Temple's bound by hand for the lowest S level of charges −2, −1, +6 with masses 1, 3, ∞

Particles 1, 2 and 3 have charges −2, −1, +6 and masses 1, 3, ∞, and move in continuous space. With ħ = 1,
H = p₁²/2 + p₂²/6 − 12/r₁ − 6/r₂ + 2/r₁₂,
where r₁ and r₂ are measured from particle 3.
The S sector has L = 0 and even parity. Its continuum starts at E∞ = −72, the 1s energy of the pair (1, 3). Enclose its lowest level E₁ with a single exponential, relative to the binding energy B = E∞ − E₁.

Bounds are rounded outwards (lower ones down, upper ones up). Gaps and the final percentages come from the printed numbers.

The next level. Removing the positive term 2/r₁₂ lowers the first levels to −126 (1s1s), −85.5 (1s2s) and −78 (1s3s). On 1s1s and 1s2s, r₁₂ has the matrix D ≈ [0.1543, −0.02154; −0.02154, 0.3589], and by Cauchy–Schwarz 1/r₁₂ is at least the operator that is D⁻¹ on them and 0 elsewhere (Bazley's projection). Adding 2D⁻¹ to their energies gives [−112.93, 0.78; 0.78, −79.88], with eigenvalues −112.95 and −79.86. 1s3s and the higher states stay put, so, rounding down, E₂ ≥ −79.9. With no level in between, (H − E₁)(H + 79.9) ≥ 0, which is Temple's E₁ ≥ ⟨H⟩ − σ²/(−79.9 − ⟨H⟩) for a state with ⟨H⟩ < −79.9 and variance σ².

An uncorrelated function. Take φ = exp(−11.5r₁ − 17.5r₂), with θᵢ the angle at particle i:
Hφ/φ = −703/6 − 0.5/r₁ − 1/(6r₂) + 2/r₁₂.
Here ⟨1/r₁⟩ = 11.5, ⟨1/r₂⟩ = 17.5 and ⟨1/r₁₂⟩ ≈ 8.60030, so ⟨H⟩ ≈ −117.1667 − 5.7500 − 2.9167 + 17.2006 = −108.6328, which rounds up to −108.632. Also ⟨1/r₁₂²⟩ ≈ 127.317, ⟨1/r₁²⟩ = 264.5, ⟨1/(r₁r₁₂)⟩ ≈ 127.965, ⟨1/r₂²⟩ = 612.5 and ⟨1/(r₂r₁₂)⟩ ≈ 169.603. The covariances of 1/r₁, 1/r₂ and 1/r₁₂ are
[132.25, 0, 29.062; 0, 306.25, 19.098; 29.062, 19.098, 53.352].
Weighted by the coefficients in Hφ/φ, the diagonal gives 33.06 + 8.51 + 213.41 and the cross terms −70.86, so σ² ≈ 184.12. Subtracting 184.12/28.732 gives −115.05 ≤ E₁ ≤ −108.632.

A correlated function. Take φ = exp(−12r₁ − 18r₂ + 1.1r₁₂):
Hφ/φ ≈ −126.80667 + 8/(15r₁₂) + 13.2 cos θ₁ + 6.6 cos θ₂.
Here ⟨1/r₁₂⟩ ≈ 8.10224, ⟨cos θ₁⟩ ≈ 0.766854 and ⟨cos θ₂⟩ ≈ 0.511236, so ⟨H⟩ ≈ −126.80667 + 4.32119 + 10.12247 + 3.37416 = −108.98885, which rounds up to −108.988. The covariances of 1/r₁₂, cos θ₁ and cos θ₂ are
[46.1157, −0.813779, −0.542519; −0.813779, 0.120942, −0.0452099; −0.542519, −0.0452099, 0.243555].
Weighted by the coefficients in Hφ/φ, the diagonal gives 13.1174 + 21.0729 + 10.6093 and the cross terms −23.1547, so σ² ≈ 21.645. Subtracting 21.645/29.088 gives −109.733 ≤ E₁ ≤ −108.988.

For scale, a separate calculation with 91 Hylleraas terms gives −109.12574 ≤ E₁ ≤ −109.12556, whose upper end gives B ≈ 37.1. These are several choices of exp(−αr₁ − βr₂ + γr₁₂), some tuned on a coarse grid:
choice | α, β, γ | E₁ ≤ | σ² | E₁ ≥ | gap/B
hydrogenic | 12, 18, 0 | −108.144 | 229.7 | −116.28 | 0.22
tuned for ⟨H⟩ at γ = 0 | 11, 17, 0 | −108.790 | 219 | −116.38 | 0.20
tuned for Temple at γ = 0 | 11.5, 17.5, 0 | −108.632 | 184.12 | −115.05 | 0.17
tuned for ⟨H⟩ | 11.5, 17.5, 0.75 | −109.039 | 49.1 | −110.725 | 0.045
tuned for Temple | 12, 18, 1.1 | −108.988 | 21.645 | −109.733 | 0.020
exact cusps | 12, 18, 1.5 | −108.890 | 43.2 | −110.381 | 0.040

One more term, ψ = (1 + t f) exp(−12r₁ − 18r₂ + 1.1r₁₂), with t chosen for the lower bound:
f | t | E₁ ≤ | σ² | E₁ ≥ | gap/B
r₁₂² | −0.69 | −108.9409 | 20.2 | −109.637 | 0.019
r₁r₂ cos θ₃ | 2.8 | −109.033 | 12.74 | −109.471 | 0.012
(r₁ − r₂)² | 0.29 | −108.997 | 20.84 | −109.714 | 0.019
r₂² | 2.9 | −109.041 | 19.2 | −109.700 | 0.018
The table leaves out f = r₁₂, r₁r₂, r₁, r₂ and (r₁₂ − r₂), each of which removes under 3% of the lower bound's error. For f = r₁r₂ cos θ₃, in Lehmann's form, E₁ ≥ −79.9 + ‖(H + 79.9)ψ‖²/⟨ψ|H + 79.9|ψ⟩ ≈ −79.9 − (867.81 − 5.4930t + 0.75899t²)/(29.089 − 0.0029320t − 0.0067171t²), which at t = 2.8 is at least −109.471.

Measured from −109.12556, that function's upper bound is 0.25% of B higher and its lower bound 0.93% lower, against 45% without repulsion. Bazley's small matrix itself gives E₁ ≥ −113.0, which is 10% lower.